Raising a lower bound a few operators at a time: 4 electrons in 4 orbitals of N-methylformamide with its N–C3 bond stretched to 3.20 Å

N-methylformamide (C₂H₅NO, SMILES CNC=O, with its heavy atoms numbered from the left), with its N–C3 bond stretched from 1.34 to 3.20 Å. Bond lengths in Å: C3–O 1.20. We keep 4 electrons in 4 localized RHF/6-31G orbitals, and freeze the other 28. Filled in the mean field: 1 = σ(C3–O), 2 = π(C3–O). Empty: 3 = σ*(N–C3–O), 4 = σ*(C3–O).

Let a_p and b_p remove an up and a down electron from orbital p, and E_pq = a_p†a_q + b_p†b_q. Then H = Σ h_pq E_pq + ½ Σ (pq|rs) (E_pq E_rs − δ_qr E_ps) is defined by these rounded integrals, with h_pq = h_qp and (pq|rs) = (qp|rs) = (rs|pq). Any others are set to zero. That can drop small repulsion integrals, apart from their mean field, which we add to h. With that and the rounding, this H is only a model of the active space. Energies are in millihartree.
h11 = −3490, h22 = −2488, h33 = −1465, h44 = −1733, h12 = 20, h13 = −63, h14 = 322, h23 = −328, h24 = −42, h34 = 89
(11|11) = 904, (11|22) = 646, (11|33) = 431, (11|44) = 750, (22|22) = 653, (22|33) = 385, (22|44) = 571, (33|33) = 434, (33|44) = 424, (44|44) = 684
(12|12) = 74, (13|13) = 20, (14|14) = 170, (23|23) = 104, (24|24) = 30, (34|34) = 30
(11|12) = −5, (11|13) = 24, (11|14) = −98, (11|23) = 93, (11|24) = 20, (11|34) = −38, (22|12) = −15, (22|13) = 13, (22|14) = −124, (22|23) = 147, (22|24) = 17, (22|34) = −31, (33|12) = 18, (33|13) = −8, (33|14) = 13, (33|23) = −21, (33|24) = 5, (33|34) = −11, (44|12) = −4, (44|13) = 16, (44|14) = −53, (44|23) = 64, (44|24) = 11, (44|34) = −23
(12|13) = 5, (12|14) = 14, (12|23) = −13, (12|24) = −23, (12|34) = −33, (13|14) = −20, (13|23) = 17, (13|24) = −19, (13|34) = 3, (14|23) = −95, (14|24) = −5, (14|34) = 18, (23|34) = −12, (24|34) = 2

E₀ is the lowest energy of this finite-basis H for N↑ = 2 up and N↓ = 2 down electrons. Write u_p = a_p†a_p and d_p = b_p†b_p for the occupations. ⟨H⟩ is linear in the moments, the expectation values of normal-ordered products, which make up the reduced density matrices (RDMs). As H is real, we can take the state to be real, so that a product and its adjoint have the same moment. We also average every state over exchanging up and down, so that ⟨d1⟩ = ⟨u1⟩ and so on. Minimizing ⟨H⟩ over all values of the moments that meet a chosen set of necessary conditions is a semidefinite program, and gives a lower bound (the variational 2-RDM method, or bootstrap).

The N-representability conditions that we impose are:
- Sum rules: ⟨(N↑ − 2)X⟩ = ⟨(N↓ − 2)X⟩ = 0, where X is 1, a_p†a_q or b_p†b_q.
- Box bounds: a product of occupations has a moment between 0 and 1, and any other moment is within ±0.5.
- ⟨A†A⟩ ≥ 0 for each single operator A that is a product of one or two creators or annihilators.
- The square O†O has ⟨O†O⟩ ≥ 0 for every real combination O of the operators in a chosen basis, so that their moment matrix ⟨A†B⟩ is positive semidefinite. It has a block for each way of changing N↑ and N↓, up to exchanging them: a†a (with b†b and 1), a†b, aa, ba, a†a†, a†b†, a and a†. Complete blocks give the P (pair), Q (hole pair) and G (particle–hole) conditions.

This H is small enough to diagonalize, so we do that first. To make a trial state, we take the main kets of the exact lowest state, and optimize and round their amplitudes. This trial state, which we don't normalize, gives an upper bound. In its kets, pq creates the singlet pair a_p†b_q† + a_q†b_p†, and pp creates a_p†b_p†.
ψ = 200|11 22⟩ − 21|11 33⟩ − 10|11 23⟩ − 10|22 44⟩ + 6|14 23⟩ − 3|11 44⟩ − 3|12 34⟩ + 2|12 33⟩ + 2|14 33⟩ + |22 34⟩ + |33 44⟩
Its energy is U ≈ −7997.028, and its correlation energy, counted from its first ket, is 34. The orbitals hold 1.99, 1.97, 0.03 and 0.01 electrons. By the gap we mean U minus the lower bound, and by a gain or loss a rise or fall of the lower bound. We also solve with complete blocks beforehand, and use that bound and E₀ to judge our progress and decide when to stop.

We start from the 70 operators that come nearest to annihilating ψ, and add 6 by a quick search that, after each solve, takes the candidate with the highest estimated gain per operator. That gives this basis:
Block a†a: all but the constant, u1, u2, a4†a1, a4†a2, d1, d2, b3†b1, b3†b2 and b4†b1
Block a†b: all but a3†b2, a4†b1 and a4†b2
Block aa: all but a2a1
Block ba: all but b2a1, b1a2 and b2a2
Block a†a†: all but a3†a4†
Block a†b†: all but a3†b4†, a4†b3† and a4†b4†
Block a: a3, a4
Block a†: a1†, a2†
The bound is then −8034.2.

At each step we look for single operators or small groups that would rule out the current minimizer, and shortlist them, mainly by cheap estimates that use ψ. We try each candidate by solving again, and keep the one that raises the bound most per operator. Those that we show or work through are picked afterwards: the winner, and a sample that favours large gains and violations. Choices are made before rounding, and ties or very near ties are broken arbitrarily. Gains, losses and computed bounds follow from the rounded gaps, so a very small gain or loss shows as zero. Moments, matrix entries, weights and other diagnostics are each rounded from unrounded values, so they can disagree in the last digits, or show as zero when small. Numbers are computed in floating point unless they are called proved. Proved bounds are rounded outwards, and the windows between them come from the printed numbers, as do percentages. By the minimizer we mean the optimal moments, taken near their analytic centre if they aren't unique.

The dual solution is a certificate: it writes ⟨H⟩ as the bound plus nonnegative terms, such as weighted squares. A term's slack is its value in ψ, so the slacks add up to the gap and show where the bound, or ψ, falls short. In a tight certificate, an operator's square can therefore have a large weight only if the operator nearly annihilates ψ. A certificate's split into squares isn't unique, so squares that we quote in different places can come from different splits. If a square averages to −v at the minimizer, forcing it up to zero should raise the bound by about kv²/2, where k is its stiffness. A new operator often gains more than that, since it allows other squares too. One extra solve gives the stiffness of every square: 1/k = gᵀ(∇²Φ)⁻¹g, where g is the gradient of that average with respect to the independent moments, and Φ = −μ Σ log det is the interior-point solver's barrier, summed over the blocks and scalar inequalities, at the central path's point with μ = gap/200.

Step 1. The gap is 37.2. We try 26 candidates, and show 7.
Slack in each block or other part of the certificate, leaving out any that rounds to zero: a†a 21.7, a†b 2.2, aa 0.1, ba 12.5, a†a† 0.1, a†b† 0.6.
Terms with most slack, taking at most one from each block: the square of b1†b4 + 0.64 a1†a4 − 0.47 b2†b3 + 0.26 d3 + … with weight 922 has 17; the square of b4a4 + 0.14 b1a1 − 0.05 b4a1 + 0.05 b3a3 + … with weight 1198 has 10.
(a) The minimizer has ⟨a1†b1†b4a4⟩ = −0.13 (−0.05 in ψ; coefficient 340 in ⟨H⟩, counting every term with this moment) and ⟨a1†a2†a4a3⟩ = −0.07 (−0.03 in ψ; coefficient 304 in ⟨H⟩). For A = a1†a4, B = b2†b3, C = b4†b1 and D = a3†a2,
⟨A†A⟩ = ⟨u4⟩ − ⟨u1u4⟩ = 0.016
⟨A†B⟩ = ⟨a1†b3†b2a4⟩ = −0.001, ⟨B†B⟩ = ⟨u3⟩ − ⟨u2u3⟩ = 0.018
⟨A†C⟩ = ⟨a1†b1†b4a4⟩ = −0.133, ⟨B†C⟩ = −⟨a1†a2†a4a3⟩ = 0.074, ⟨C†C⟩ = ⟨u1⟩ − ⟨u1u4⟩ = 0.98
⟨A†D⟩ = −⟨a1†a2†a4a3⟩ = 0.07, ⟨B†D⟩ = ⟨a2†b2†b3a3⟩ = −0.09, ⟨C†D⟩ = ⟨a1†b3†b2a4⟩ = 0.00, ⟨D†D⟩ = ⟨u2⟩ − ⟨u2u3⟩ = 0.98
So O = A − 0.7B + 0.2C − 0.1D has ⟨O†O⟩ = −0.025, against 0.022 in ψ.
Adding b4†b1 would give the enlarged matrix the lowest eigenvalue −0.028, whose eigenvector's square has stiffness 20000, which suggests a gain of 7.8. It gains 11.3.
(b) The minimizer has ⟨u3d3⟩ = 0.000 (0.011 in ψ), ⟨u2d2⟩ = 0.96 and ⟨a2†b2†b3a3⟩ = −0.090. For O = b3a3 + 0.1 b2a2,
⟨O†O⟩ = ⟨u3d3⟩ + 0.01⟨u2d2⟩ + 0.2⟨a2†b2†b3a3⟩ = 0.0000 + 0.0096 − 0.0180 = −0.0084, against 0.00041 in ψ.
Adding b2a2 would give eigenvalue −0.013 and stiffness 24000, so we expect 2.0. It gains 3.5.
Gains from other candidates: u2 → 0.7; a4†a1 → 20.6; d2 → 0.7; a4†b1 → 6.3; b2a1 → 2.4.
We keep a4†a1, which moves an electron from σ(C3–O) to σ*(C3–O). To see why b1†b4 and a4†a1 go together, note that b1†b4|22 44⟩ = a4†a1|11 22⟩. These kets have amplitudes −10 and 200 in ψ, so they cancel in b1†b4 + 0.05 a4†a1. Its square averages to 0.0030 in ψ, against 0.0054 for b1†b4 alone. The new certificate has a4†a1 in the square of b1†b4 − 0.41 b2†b3 + 0.25 d3 + 0.11 a4†a1 + …, with weight 1238, and its cross terms with a4†a1 supply 270 of the coefficient 340 of ⟨a1†b1†b4a4⟩ in ⟨H⟩.

Step 2. The gap is 16.57. We try 25 candidates, and show 11.
Terms with most slack: the square of b1†b4 − 0.43 b2†b3 + 0.31 a1†a4 + 0.27 d3 + … with weight 1122 has 6.1.
(a) The minimizer has ⟨a1†a2†a4a3⟩ = −0.08 (−0.03 in ψ; coefficient 304 in ⟨H⟩). For A = b1†b4, B = a2†a3, C = b3†b2 and D = a4†a1,
⟨A†A⟩ = ⟨u4⟩ − ⟨u1u4⟩ = 0.010
⟨A†B⟩ = ⟨a1†b3†b2a4⟩ = −0.0070, ⟨B†B⟩ = ⟨u3⟩ − ⟨u2u3⟩ = 0.022
⟨A†C⟩ = −⟨a1†a2†a4a3⟩ = 0.078, ⟨B†C⟩ = ⟨a2†b2†b3a3⟩ = −0.117, ⟨C†C⟩ = ⟨u2⟩ − ⟨u2u3⟩ = 0.98
⟨A†D⟩ = ⟨a1†b1†b4a4⟩ = −0.083, ⟨B†D⟩ = −⟨a1†a2†a4a3⟩ = 0.078, ⟨C†D⟩ = ⟨a1†b3†b2a4⟩ = −0.01, ⟨D†D⟩ = ⟨u1⟩ − ⟨u1u4⟩ = 0.99
So O = A − 0.8B − 0.2C + 0.1D has ⟨O†O⟩ = −0.013, against 0.014 in ψ.
Adding b3†b2 would give eigenvalue −0.012 and stiffness 92000, so we expect 6.6. It gains 7.51.
(b) The minimizer has ⟨a1†a2†a4a3⟩ = −0.08 (−0.03 in ψ; coefficient 304 in ⟨H⟩) and ⟨a1†b1†b4a4⟩ = −0.083 (−0.049 in ψ; coefficient 340 in ⟨H⟩). For A = a1†a4, B = b4†b1 and C = a3†a2,
⟨A†A⟩ = ⟨u4⟩ − ⟨u1u4⟩ = 0.0100
⟨A†B⟩ = ⟨a1†b1†b4a4⟩ = −0.083, ⟨B†B⟩ = ⟨u1⟩ − ⟨u1u4⟩ = 0.99
⟨A†C⟩ = −⟨a1†a2†a4a3⟩ = 0.078, ⟨B†C⟩ = ⟨a1†b3†b2a4⟩ = −0.01, ⟨C†C⟩ = ⟨u2⟩ − ⟨u2u3⟩ = 0.98
So O = A + 0.1B − 0.08C has ⟨O†O⟩ = −0.0027, against 0.0073 in ψ.
Adding b4†b1 would give eigenvalue −0.011 and stiffness 79000, so we expect 4.8. It gains 5.20.
Gains from other candidates: u1 → 1.67; u2 → 1.92; a4†a2 → 1.40; d1 → 1.78; b3†b1 → 2.64; a3†b2 and a4†b1 → 3.77; b2a2 → 0.87; a4†b3† → 0.22; a4†b4† → 1.43.
We keep b3†b2, which moves an electron from π(C3–O) to σ*(N–C3–O).

Step 3. The gap is 9.06. We try 22 candidates, and show 9.
Slack by part: a†a 5.4, a†b 1.3, aa 0.1, ba 1.1, a†a† 0.1, a†b† 1.1.
Terms with most slack: the square of b1†b4 − 0.23 a2†a4 − 0.2 b2†b3 + 0.17 a1†a3 + … with weight 1588 has 2.3; the square of a2†b2† + 0.39 a1†b1† − 0.2 a2†b3† − 0.2 a3†b2† + … with weight 269 has 0.9.
(a) The minimizer has ⟨d2a2†a3⟩ = −0.074 (−0.049 in ψ; coefficient 588 in ⟨H⟩) and ⟨a2†b2†b3a3⟩ = −0.118 (−0.103 in ψ; coefficient 208 in ⟨H⟩). For A = b2†b3, B = a3†a2, C = u2 and D = a4†a1,
⟨A†A⟩ = ⟨u3⟩ − ⟨u2u3⟩ = 0.0205
⟨A†B⟩ = ⟨a2†b2†b3a3⟩ = −0.1175, ⟨B†B⟩ = ⟨u2⟩ − ⟨u2u3⟩ = 0.979
⟨A†C⟩ = ⟨d2a2†a3⟩ = −0.0744, ⟨B†C⟩ = 0, ⟨C†C⟩ = ⟨u2⟩ = 0.98
⟨A†D⟩ = ⟨a1†b2†b3a4⟩ = 0.049, ⟨B†D⟩ = −⟨a1†a3†a4a2⟩ = −0.01, ⟨C†D⟩ = ⟨u2a1†a4⟩ = 0.04, ⟨D†D⟩ = ⟨u1⟩ − ⟨u1u4⟩ = 0.99
So O = A + 0.12B + 0.08C − 0.05D has ⟨O†O⟩ = −0.0019, against 0.0026 in ψ.
Adding u2 would give eigenvalue −0.010 and stiffness 25000, so we expect 1.3. It gains 3.24.
(b) The minimizer has ⟨a2†b2†b3a3⟩ = −0.118 (−0.103 in ψ; coefficient 208 in ⟨H⟩) and ⟨a1†b2†b4a3⟩ = 0.047 (0.015 in ψ; coefficient −76 in ⟨H⟩). For A = a2†b3, B = a3†b2 and C = a4†b1,
⟨A†A⟩ = ⟨u3⟩ − ⟨u2d3⟩ = 0.0143
⟨A†B⟩ = −⟨a2†b2†b3a3⟩ = 0.118, ⟨B†B⟩ = ⟨u2⟩ − ⟨u2d3⟩ = 0.97
⟨A†C⟩ = −⟨a1†b2†b4a3⟩ = −0.047, ⟨B†C⟩ = −⟨a1†b3†b4a2⟩ = 0.00, ⟨C†C⟩ = ⟨u1⟩ − ⟨u1d4⟩ = 0.99
So O = A − 0.12B + 0.05C has ⟨O†O⟩ = −0.0023, against 0.0018 in ψ.
Adding a3†b2 and a4†b1 would give eigenvalue −0.011 and stiffness 26000, so we expect 1.6. They gain 2.06, and separately they gain 1.05 and 0.78.
Gains from other candidates: the constant → 3.10; u1 → 2.94; d1 → 3.12; d2 → 3.09; b1a2 → 0.25; b2a2 → 1.63; a4†b4† → 1.50.
We keep u2, which counts the up electrons in π(C3–O).

Step 4. The gap is 5.82. We try 22 candidates.
Terms with most slack: the square of b1†b4 − 0.27 b2†b3 − 0.15 a2†a3 − 0.13 b1†b3 + … with weight 1894 has 1.5; the square of a1†b3 − 0.19 a3†b4 − 0.13 a4†b4 − 0.13 a1†b2 + … with weight 376 has 0.7.
As a check, we then solve for each operator not yet in block a†a, with these gains: the constant → 1.13; u1 → 1.13; a4†a2 → 0.62; d1 → 0.27; d2 → 0.20; b3†b1 → 0.84; b4†b1 → 0.88.
And for each not yet in block a†b: a3†b2 → 0.76; a4†b1 → 0.27; a4†b2 → 0.56.
And for each not yet in block aa: a2a1 → 0.02.
And for each not yet in block ba: b2a1 → 0.00; b1a2 → 0.00; b2a2 → 1.46.
And for each not yet in block a†a†: a3†a4† → 0.02.
And for each not yet in block a†b†: a3†b4† → 0.09; a4†b3† → 0.09; a4†b4† → 0.44.
The best of these is also the best of our candidates. We keep b2a2, which takes a pair from π(C3–O). Note that b3a3|11 33⟩ = b2a2|11 22⟩. These kets have amplitudes −21 and 200 in ψ, so they cancel in b3a3 + 0.1 b2a2. Its square averages to 0.00041 in ψ, against 0.011 for b3a3 alone. The new certificate has b2a2 in the square of b3a3 + 0.25 b4a4 − 0.24 b3a2 + 0.1 b2a2 + …, with weight 287, and its cross terms with b2a2 supply 55 of the coefficient 208 of ⟨a2†b2†b3a3⟩ in ⟨H⟩.

Step 5. The gap is 4.36. We try 21 candidates, and show 7.
Slack by part: a†a 3.09, a†b 0.26, aa 0.19, ba 0.22, a†a† 0.19, a†b† 0.41.
Terms with most slack: the square of b1†b4 − 0.28 b2†b3 − 0.14 b1†b3 − 0.13 a2†a3 + … with weight 2055 has 1.3; the square of a2†b2† + 0.77 a1†b1† + 0.17 a2†b3† + 0.17 a3†b2† + … with weight 99 has 0.30.
add | lowest eigenvector of the enlarged matrix | eigenvalue −v | eigenvector's square in ψ | k | kv²/2 | gain
b3†b1 | 0.7 a2†a4 − 0.6 b2†b4 − 0.2 a1†a3 − 0.06 b3†b1 + … | −0.0021 | 0.0018 | 170000 | 0.37 | 0.62
b4†b1 | 0.5 b2†b3 − 0.5 a1†a4 + 0.5 a2†a3 − 0.07 b4†b1 + … | −0.0017 | 0.00052 | 540000 | 0.78 | 0.79
a3†b2 | 0.7 a1†b4 − 0.7 a2†b3 − 0.1 a1†b3 + 0.1 a3†b2 + … | −0.0032 | 0.0030 | 47000 | 0.24 | 0.25
a3†b2, a4†b1 | 0.7 a1†b4 − 0.6 a2†b3 − 0.1 a1†b3 + 0.1 a3†b2 + … | −0.0093 | 0.0019 | 24000 | 1.0 | 1.02
a4†b2 | 0.9 a1†b3 − 0.4 a1†b2 − 0.1 a2†b4 + 0.04 a4†b2 + … | −0.0012 | 0.00036 | 280000 | 0.20 | 0.19
a4†b3† | 0.6 a1†b1† + 0.6 a2†b1† + 0.4 a1†b2† − 0.05 a4†b3† + … | −0.00050 | 0.0019 | 52000 | 0.01 | 0.02
a4†b4† | a1†b1† + 0.3 a2†b2† + 0.07 a4†b4† − 0.06 a1†b2† + … | −0.0043 | 0.00031 | 130000 | 1.2 | 0.64
We keep b4†b1, which moves an electron from σ(C3–O) to σ*(C3–O). Note that a1†a4|22 44⟩ = b4†b1|11 22⟩. These kets have amplitudes −10 and 200 in ψ, so they cancel in a1†a4 + 0.05 b4†b1. Its square averages to 0.0030 in ψ, against 0.0054 for a1†a4 alone.

Step 6. The gap is 3.57. We try 21 candidates, and show 10.
(a) The minimizer has ⟨a1†b2†b4a3⟩ = 0.044 (0.015 in ψ; coefficient −76 in ⟨H⟩). For A = a2†a4, B = b2†b4, C = a3†a1 and D = b3†b1,
⟨A†A⟩ = ⟨u4⟩ − ⟨u2u4⟩ = 0.0032
⟨A†B⟩ = ⟨a2†b4†b2a4⟩ = −0.00168, ⟨B†B⟩ = ⟨u4⟩ − ⟨u2u4⟩ = 0.0032
⟨A†C⟩ = ⟨a1†a2†a4a3⟩ = −0.0317, ⟨B†C⟩ = ⟨a1†b2†b4a3⟩ = 0.0440, ⟨C†C⟩ = ⟨u1⟩ − ⟨u1u3⟩ = 0.98
⟨A†D⟩ = ⟨a1†b2†b4a3⟩ = 0.0440, ⟨B†D⟩ = ⟨a1†a2†a4a3⟩ = −0.0317, ⟨C†D⟩ = ⟨a1†b3†b1a3⟩ = 0.00, ⟨D†D⟩ = ⟨u1⟩ − ⟨u1u3⟩ = 0.98
So O = A − B + 0.08C − 0.08D has ⟨O†O⟩ = −0.0019, against 0.0032 in ψ.
Adding b3†b1 would give eigenvalue −0.0014 and stiffness 220000, so we expect 0.22. It gains 0.40.
(b) The minimizer has ⟨u1d1⟩ = 0.986 (0.991 in ψ) and ⟨a1†b1†b4a4⟩ = −0.064 (−0.049 in ψ; coefficient 340 in ⟨H⟩). For A = a1†b1† and B = a4†b4†,
⟨A†A⟩ = 1 − 2⟨u1⟩ + ⟨u1d1⟩ = 0.0001
⟨A†B⟩ = ⟨a1†b1†b4a4⟩ = −0.064, ⟨B†B⟩ = 1 − 2⟨u4⟩ + ⟨u4d4⟩ = 0.99
So O = A + 0.06B has ⟨O†O⟩ = −0.0040, against 0.00017 in ψ.
Adding a4†b4† would give eigenvalue −0.0044 and stiffness 160000, so we expect 1.5. It gains 0.77.
Gains from other candidates: the constant → 0.43; d1 → 0.27; a3†b2 → 0.18; a3†b2 and a4†b1 → 1.15; b2a1 → 0.17; b2a1 and b1a2 → 0.57; a3†b4† → 0.01; a3†b4† and a4†b3† → 0.10.
We keep a4†b4†, which puts a pair into σ*(C3–O). Note that a1†b1†|22 44⟩ = a4†b4†|11 22⟩. These kets have amplitudes −10 and 200 in ψ, so they cancel in a1†b1† + 0.05 a4†b4†. Its square averages to 0.000061 in ψ, against 0.0025 for a1†b1† alone. The new certificate has a4†b4† in the square of a1†b1† + 0.3 a2†b2† − 0.07 a1†b2† + 0.07 a4†b4† + …, with weight 353, and its cross terms with a4†b4† supply 14 of the coefficient 60 of ⟨a2†b2†b4a4⟩ in ⟨H⟩.

Step 7. The gap is 2.797. We try 18 candidates, and show 9.
(a) The minimizer has ⟨a1†b1†b4a4⟩ = −0.061 (−0.049 in ψ; coefficient 340 in ⟨H⟩) and ⟨a1†b3†b4a3⟩ = −0.0018 (−0.0007 in ψ; coefficient 12 in ⟨H⟩). For A = a1†b4, B = a3†b3 and C = a4†b1,
⟨A†A⟩ = ⟨u4⟩ − ⟨u1d4⟩ = 0.00382
⟨A†B⟩ = −⟨a1†b3†b4a3⟩ = 0.0018, ⟨B†B⟩ = ⟨u3⟩ − ⟨u3d3⟩ = 0.0051
⟨A†C⟩ = −⟨a1†b1†b4a4⟩ = 0.0610, ⟨B†C⟩ = −⟨a1†b3†b4a3⟩ = 0.002, ⟨C†C⟩ = ⟨u1⟩ − ⟨u1d4⟩ = 0.99
So O = A − 0.3B − 0.06C has ⟨O†O⟩ = −0.00049, against 0.00045 in ψ.
Adding a4†b1 would give eigenvalue −0.0024 and stiffness 150000, so we expect 0.43. It gains 0.423.
(b) The minimizer has ⟨a1†b2†b4a3⟩ = 0.041 (0.015 in ψ; coefficient −76 in ⟨H⟩). For A = a1†b4, B = a2†b3, C = a3†b2 and D = a4†b1,
⟨A†A⟩ = ⟨u4⟩ − ⟨u1d4⟩ = 0.0038
⟨A†B⟩ = −⟨a1†b3†b4a2⟩ = −0.0017, ⟨B†B⟩ = ⟨u3⟩ − ⟨u2d3⟩ = 0.0133
⟨A†C⟩ = −⟨a1†b2†b4a3⟩ = −0.041, ⟨B†C⟩ = −⟨a2†b2†b3a3⟩ = 0.111, ⟨C†C⟩ = ⟨u2⟩ − ⟨u2d3⟩ = 0.98
⟨A†D⟩ = −⟨a1†b1†b4a4⟩ = 0.061, ⟨B†D⟩ = −⟨a1†b2†b4a3⟩ = −0.041, ⟨C†D⟩ = −⟨a1†b3†b4a2⟩ = 0.00, ⟨D†D⟩ = ⟨u1⟩ − ⟨u1d4⟩ = 0.99
So O = A − 0.9B + 0.1C − 0.1D has ⟨O†O⟩ = −0.010, against 0.0018 in ψ.
Adding a3†b2 and a4†b1 would give eigenvalue −0.0068 and stiffness 41000, so we expect 0.95. They gain 1.474, and separately they gain 0.392 and 0.423.
Gains from other candidates: the constant → 0.106; b3†b1 → 0.258; a3†b2 → 0.392; a2a1 → 0.038; b2a1 and b1a2 → 0.441; a3†a4† → 0.038; a3†b4† and a4†b3† → 0.461.
We keep a3†b2 and a4†b1. Note that a1†b4|22 44⟩ = −a4†b1|11 22⟩. These kets have amplitudes −10 and 200 in ψ, so they cancel in a1†b4 − 0.05 a4†b1. Its square averages to 0.00026 in ψ, against 0.0027 for a1†b4 alone.

With 8 operators added, the bound is −7998.351 and the gap is 1.323. We stop here, because little is left to gain in this way.

To judge what completing one block would gain, we can add up kv²/2 over the negative eigenvectors that it would have at the last minimizer:
block | lowest eigenvalue | Σ kv²/2 | gain
a†a | −0.00059 | 0.23 | 0.228
a†b | −0.00026 | 0.014 | 0.033
aa | −0.000065 | 0.003 | 0.010
ba | −0.00043 | 0.022 | 0.041
a†a† | −0.000065 | 0.003 | 0.010
a†b† | −0.00055 | 0.027 | 0.051
Completing every block, which gives all of P, Q and G, would leave a gap of 1.056. Adding the T1 and T2 conditions as well, ⟨O†O + OO†⟩ ≥ 0 for every cubic O, would leave 0.302.

To see which of the first 6 choices still matter, we take each out of the final basis in turn:
operators | gain when added | loss if removed now
a4†a1 | 20.6 | 1.426
b3†b2 | 7.51 | 3.64
u2 | 3.24 | 3.25
b2a2 | 1.46 | 0.754
b4†b1 | 0.79 | 1.214
a4†b4† | 0.77 | 1.095

The sum-of-squares certificate for the conditions that we chose, rounded to rational numbers and verified in exact arithmetic, proves E₀ ≥ −7998.351. These are some of its main squares:
weight | operator | slack
1093 | b1†b4 + 0.54 a1†a4 − 0.36 b2†b3 − 0.15 a2†a4 + … | 0.31
384 | a1†b1† + 0.38 a2†b2† + 0.06 a4†b4† − 0.06 a1†b2† + … | 0.02
312 | a1†b4 − 0.55 a2†b3 − 0.23 a4†b4 − 0.18 a2†b4 + … | 0.05
256 | a1†a4 + 0.73 b2†b3 + 0.37 a2†a3 + 0.19 b2†b4 + … | 0.11
245 | b3a3 + 0.48 b4a4 − 0.25 b3a2 − 0.25 b2a3 + … | 0.04
141 | b1†b2 + 0.89 a1†a2 + 0.83 a3†a4 − 0.63 b4†b3 + … | 0.17
Since b1†b4 puts an electron into the nearly full σ(C3–O), it nearly annihilates ψ, and its square averages to only 0.0054 there.

With the trial state, we have proved −7998.351 ≤ E₀ ≤ −7997.027, a window of 1.324, or 3.9% of ψ's correlation energy. Our earlier diagonalization gave E₀ ≈ −7997.330, so the lower bound is off by 1.021 and the upper by 0.303.